The bottom of a frustrated band on an infinite decorated chain of four sites per cell

The operator cᵢ† puts a particle on site i. H is the sum of h over all shifts of the site numbers by multiples of 4. Enclose the lowest one-particle energy E₀ for
  (a) h = (c₁†c₄ + c₁†c₆ + c₂†c₄ + c₃†c₄ + 2c₃†c₈ + c₄†c₈ + h.c.) + c₁†c₁ + 2c₂†c₂ + 2c₃†c₃ + 2c₄†c₄
  (b) h = (−2c₁†c₄ − c₁†c₆ − 2c₂†c₄ − c₃†c₄ + c₃†c₈ − c₄†c₈ + h.c.) + 2c₂†c₂ + 2c₃†c₃ + 2c₄†c₄
  (c) h = (2c₁†c₄ + 2c₁†c₆ + c₂†c₄ + c₃†c₄ + c₃†c₈ + 2c₄†c₈ + h.c.) + 2c₂†c₂ + 2c₃†c₃
  (d) h = (2c₁†c₄ + c₁†c₆ + c₂†c₄ + c₃†c₄ + c₃†c₈ + c₄†c₈ + h.c.) + c₁†c₁ + 2c₂†c₂ + 2c₃†c₃ − c₄†c₄

Bounds are rounded outwards (lower ones down, upper ones up). Percentages come from the rounded numbers as printed.

(a) For amplitudes that gain a phase z = exp(ik) per cell, H becomes
  [1, z, 0, 1]
  [z⁻¹, 2, 0, 1]
  [0, 0, 2, 1 + 2z]
  [1, 1, 1 + 2z⁻¹, 2 + z + z⁻¹]
Making every hopping negative can only lower E₀, as replacing ψ by |ψ| shows. The least ratio Hψ/ψ of any positive ψ is then a lower bound (Barta). With all hoppings negative and z = 1, (4, 3, 6, 9) goes to (−8, −7, −15, −25), so E₀ ≥ −25/9 ≥ −2.78.

With the true signs, and x = cos k in [−1, 1], the leading minors of H + 1.4 are
  2.4
  7.16
  24.344
  26.848x + 27.2496 ≥ 0.4016, least at x = −1
The last is never negative and the others are positive, so by Sylvester's criterion E₀ ≥ −1.4. But det(H + 1.3) = 23.734x + 20.3351 is −3.3989 at x = −1, so a level lies below −1.3.

Hence −1.4 ≤ E₀ ≤ −1.3, a gap of 3.3% of the upper bound's depth below the spectrum's mean (at 7/4). Numerically (uncertified) E₀ ≈ −1.3903, so the upper bound has 90% of the slack.

(b) Now H(z) is
  [0, −z, 0, −2]
  [−z⁻¹, 2, 0, −2]
  [0, 0, 2, −1 + z]
  [−2, −2, −1 + z⁻¹, 2 − z − z⁻¹]
With all hoppings negative and z = 1, (3, 2, 2, 4) goes to (−10, −7, −4, −14), so E₀ ≥ −7/2 = −3.5.

With the true signs, the leading minors of H + 3 are
  3
  14
  70
  −152x + 162 ≥ 10, least at x = 1
So E₀ ≥ −3. But det(H + 2.9) = −142.238x + 137.8721 is −4.3659 at x = 1, so a level lies below −2.9.

Hence −3 ≤ E₀ ≤ −2.9, a gap of 2.3% of the upper bound's depth below the spectrum's mean (at 3/2). Numerically E₀ ≈ −2.9316, so the lower bound has 68% of the slack.

(c) Now H(z) is
  [0, 2z, 0, 2]
  [2z⁻¹, 2, 0, 1]
  [0, 0, 2, 1 + z]
  [2, 1, 1 + z⁻¹, 2z + 2z⁻¹]
With all hoppings negative and z = 1, (2, 1, 1, 4) goes to (−10, −6, −6, −23), so E₀ ≥ −6.

With the true signs, the leading minors of H + 5.3 are
  5.3
  34.69
  253.237
  1001.968x + 1020.9261 ≥ 18.9581, least at x = −1
So E₀ ≥ −5.3. But det(H + 5.2) = 953.792x + 940.3136 is −13.4784 at x = −1, so a level lies below −5.2.

Hence −5.3 ≤ E₀ ≤ −5.2, a gap of 1.6% of the upper bound's depth below the spectrum's mean (at 1). Numerically E₀ ≈ −5.2426, so the lower bound has 57% of the slack.

(d) Now H(z) is
  [1, z, 0, 2]
  [z⁻¹, 2, 0, 1]
  [0, 0, 2, 1 + z]
  [2, 1, 1 + z⁻¹, −1 + z + z⁻¹]
With all hoppings negative and z = 1, (4, 2, 3, 9) goes to (−16, −9, −12, −43), so E₀ ≥ −43/9 ≥ −4.78.

With the true signs, the leading minors of H + 4.2 are
  5.2
  31.24
  193.688
  349.696x + 371.3216 ≥ 21.6256, least at x = −1
So E₀ ≥ −4.2. But det(H + 4.1) = 331.522x + 329.2101 is −2.3119 at x = −1, so a level lies below −4.1.

Hence −4.2 ≤ E₀ ≤ −4.1, a gap of 2.0% of the upper bound's depth below the spectrum's mean (at 1). Numerically E₀ ≈ −4.1101, so the lower bound has 90% of the slack.